Beyond T2 with three-electron density matrices: phosphine (PH₃) with P–H at 2.1 Å, (8e, 7o)

The model geometry is C3v, with these bond lengths in Å: each P–H 1.43. Angle: H1–P–H2 93°. From there P–H1, P–H2 and P–H3 are set to 2.1 Å, the pieces moving rigidly. H is the Coulomb Hamiltonian of 8 electrons in the 7 natural orbitals of a ¹A′ CASSCF/cc-pVDZ solution, with 5 inner orbitals (4 a′, 1 a″) kept full. This finite model is defined by its integrals in double precision, and its lower bounds say nothing about the continuum.

Orbitals (Cs labels; main atomic weights):
1 (a′): P 3s
2 (a′): σ(P–H); P 3p 56%, H 1s 44%
3 (a′): σ(P–H1); P 3p 48%, H1 1s 34%
4 (a″): σ(P–H2, P–H3); H2/H3 1s 51%, P 3p 48%
5 (a′): σ*(P–H1); P 3p 52%, H1 1s 32%
6 (a″): σ*(P–H2, P–H3); P 3p 52%, H2/H3 1s 48%
7 (a′): σ*(P–H); H 1s 52%, P 3p 43%

The determinant Φ with occupations |2222000⟩ lies at −342.2216 hartree. E is H's lowest singlet eigenvalue, in millihartree (mEh) from there, and −E will be called the correlation energy. How much of the gap that the two-electron conditions leave do the four three-electron conditions close, and which of them matter?

Energy bounds are rounded outwards (lower ones down, upper ones up). The gaps and percentages that follow come from the printed numbers, except the last sentence's shares, which are rounded to add up to 100%.

⟨H⟩ is linear in the one- and two-electron density matrices (the moments), so its minimum under conditions that every state obeys is a lower bound, here certified in interval arithmetic. The minimizing moments are called the optimum. With annihilators a, occupations n = a†a and their total N, ⟨B†B⟩ ≥ 0 for any linear combination B of monomials aa (D), a†a† (Q) or a†a (G). For aaa (T1) or a†aa (T2), the three-electron terms cancel in ⟨B†B + BB†⟩ ≥ 0. The moments are spin-invariant, and obey the sum rules ⟨X(N − 8)⟩ = ⟨XS_z⟩ = 0 for X = 1 or a†a.

Full CI (260 ¹A′ functions) gives a state Ψ with the leading weights |2222000⟩ 0.792, |2112101⟩ 0.032, |2121011⟩ 0.032, |2202200⟩ 0.024, |2220020⟩ 0.024, |2211110⟩ 0.015. Ψ proves E ≤ −130.2068 and is numerically exact, so a lower bound's gap to that is its own slack. With two-electron moments alone:
conditions | E ≥ | gap | gap over −E | seconds
DQG | −138.87 | 8.6632 | 6.7% | 0.3
DQG+T1 | −133.77 | 3.5632 | 2.7% | 0.5
DQG+T1+T2 | −130.476 | 0.2692 | 0.21% | 2.8

T1 and T2 each ask only that a sum of two squares be positive. With three-electron moments as further unknowns, each square can be held positive alone: ⟨B†B⟩ ≥ 0 for B of type aaa (D3) and a†a†a† (Q3), which add up to T1, and a†aa (E3) and a†a†a (F3), which add up to T2. The sum rules, now also with X = a†a†aa, tie the 56 electron triples to the 28 pairs. The unknowns grow from 365 to 3,903, and the new conditions are matrices of these sizes, by spatial symmetry.
operators | a′ | a″
D3, Q3, spin 1/2 | 60 | 52
D3, Q3, spin 3/2 | 15 | 20
E3, F3, spin 1/2 | 185 | 158
E3, F3, spin 3/2 | 75 | 72

Each line below adds some of them to DQG+T1+T2. An eigenvalue is the least value of a condition's mean square over B with coefficients of norm 1, and the last column has those below −10⁻⁵ of the conditions left out, at the optimum found. That optimum is uncertified. Its three-electron moments do not enter ⟨H⟩ and need not be unique, so one violated inequality can sometimes be mended at no cost, even where the whole condition cannot.
added | E ≥ | gap over −E | share of the DQG+T1+T2 gap closed | seconds | eigenvalues
D3 and Q3 | −130.471 | 0.20% | 1.9% | 67 | E3 −0.0043, F3 −0.0044
E3 | −130.3538 | 0.11% | 45% | 82 | D3 −0.00002, Q3 −0.0012, F3 −0.0016
F3 | −130.2856 | 0.061% | 71% | 83 | D3 −0.00040, Q3 −0.00002, E3 −0.00087
E3 and F3 | −130.2417 | 0.027% | 87% | 103 | D3 −0.00001, Q3 −0.00002
all four | −130.2395 | 0.025% | 88% | 111 | –

With D3 and Q3, the optimum violates F3, for example on orbitals 2 [σ(P–H)] and 3 [σ(P–H1)]. Take B₁ = a†₂↑a†₃↑a₂↓ and B₂ = a†₂↑a†₃↑a₃↓.
rounded mean of | Ψ | optimum
B₁†B₁ = (1−n₂↑)n₂↓(1−n₃↑) = n₂↓ − n₂↑n₂↓ − n₂↓n₃↑ + n₂↑n₂↓n₃↑ | 0.0016 | 0.0003
B₂†B₂ = (1−n₂↑)(1−n₃↑)n₃↓ | 0.0008 | −0.0002
B₁†B₂ = (1−n₂↑)(1−n₃↑)a†₂↓a₃↓ | 0.0010 | 0.0011
The last column's −0.0002 for B₂ is already impossible, and the cross term makes it worse. For B = B₁ − B₂, ⟨B†B⟩ = 0.0003 − 0.0002 − 2×0.0011 = −0.0021, against 0.0004 in Ψ. T2 lets this pass, because the optimum's ⟨BB†⟩ is about 0.0087, which makes up for it. Imposing this 2×2 block alone gives E ≥ −130.468, closing 1.1% of the gap of that rung.

With E3, the optimum violates F3, for example on orbitals 1 [P 3s] and 2 [σ(P–H)]. Take B₁ = a†₁↑a†₂↑a₂↓ and B₂ = a†₁↑a†₂↑a₁↓.
rounded mean of | Ψ | optimum
B₁†B₁ = (1−n₁↑)(1−n₂↑)n₂↓ = n₂↓ − n₁↑n₂↓ − n₂↑n₂↓ + n₁↑n₂↑n₂↓ | 0.00005 | −0.00001
B₂†B₂ = (1−n₁↑)n₁↓(1−n₂↑) | 0.00003 | −0.00003
B₁†B₂ = (1−n₁↑)(1−n₂↑)a†₂↓a₁↓ | −0.00001 | 0.00014
The last column's −0.00003 for B₂ is already impossible, and the cross term makes it worse. For B = B₁ − B₂, ⟨B†B⟩ = −0.00001 − 0.00003 − 2×0.00014 = −0.00032, against 0.00010 in Ψ. T2 lets this pass, because the optimum's ⟨BB†⟩ is about 0.044, which makes up for it. Imposing this 2×2 block alone gains next to nothing.

The optima can be compared with Ψ. In this selection, n with no arrow counts both spins, and S is an orbital's spin.
rounded mean of | Ψ | all four | DQG+T1+T2 | DQG
n₁ | 1.994 | 1.993 | 1.993 | 1.981
n₂ | 1.858 | 1.858 | 1.858 | 1.850
n₃, n₄ | 1.850 | 1.850 | 1.850 | 1.845
n₅, n₆ | 0.150 | 0.150 | 0.151 | 0.166
n₇ | 0.147 | 0.147 | 0.148 | 0.147
a†₅↑a†₅↓a₃↓a₃↑ | −0.160 | −0.160 | −0.160 | −0.180
a†₇↑a†₇↓a₂↓a₂↑ | −0.121 | −0.121 | −0.121 | −0.130
a†₇↑a†₇↓a₃↓a₃↑ | −0.070 | −0.070 | −0.070 | −0.066
S₅·S₇ | −0.032 | −0.032 | −0.033 | −0.034
S₂·S₃ | −0.031 | −0.031 | −0.032 | −0.031

So −130.2395 ≤ E ≤ −130.2068. The three-electron conditions divide the gap by about 0.2692/0.0327 = 8.2, for 40 times the run time. What is left is the sum of the certificate's squares in Ψ. In the one found, before rounding, F3 holds 50%, E3 holds 40%, Q3 holds 7% and D3 holds 3%.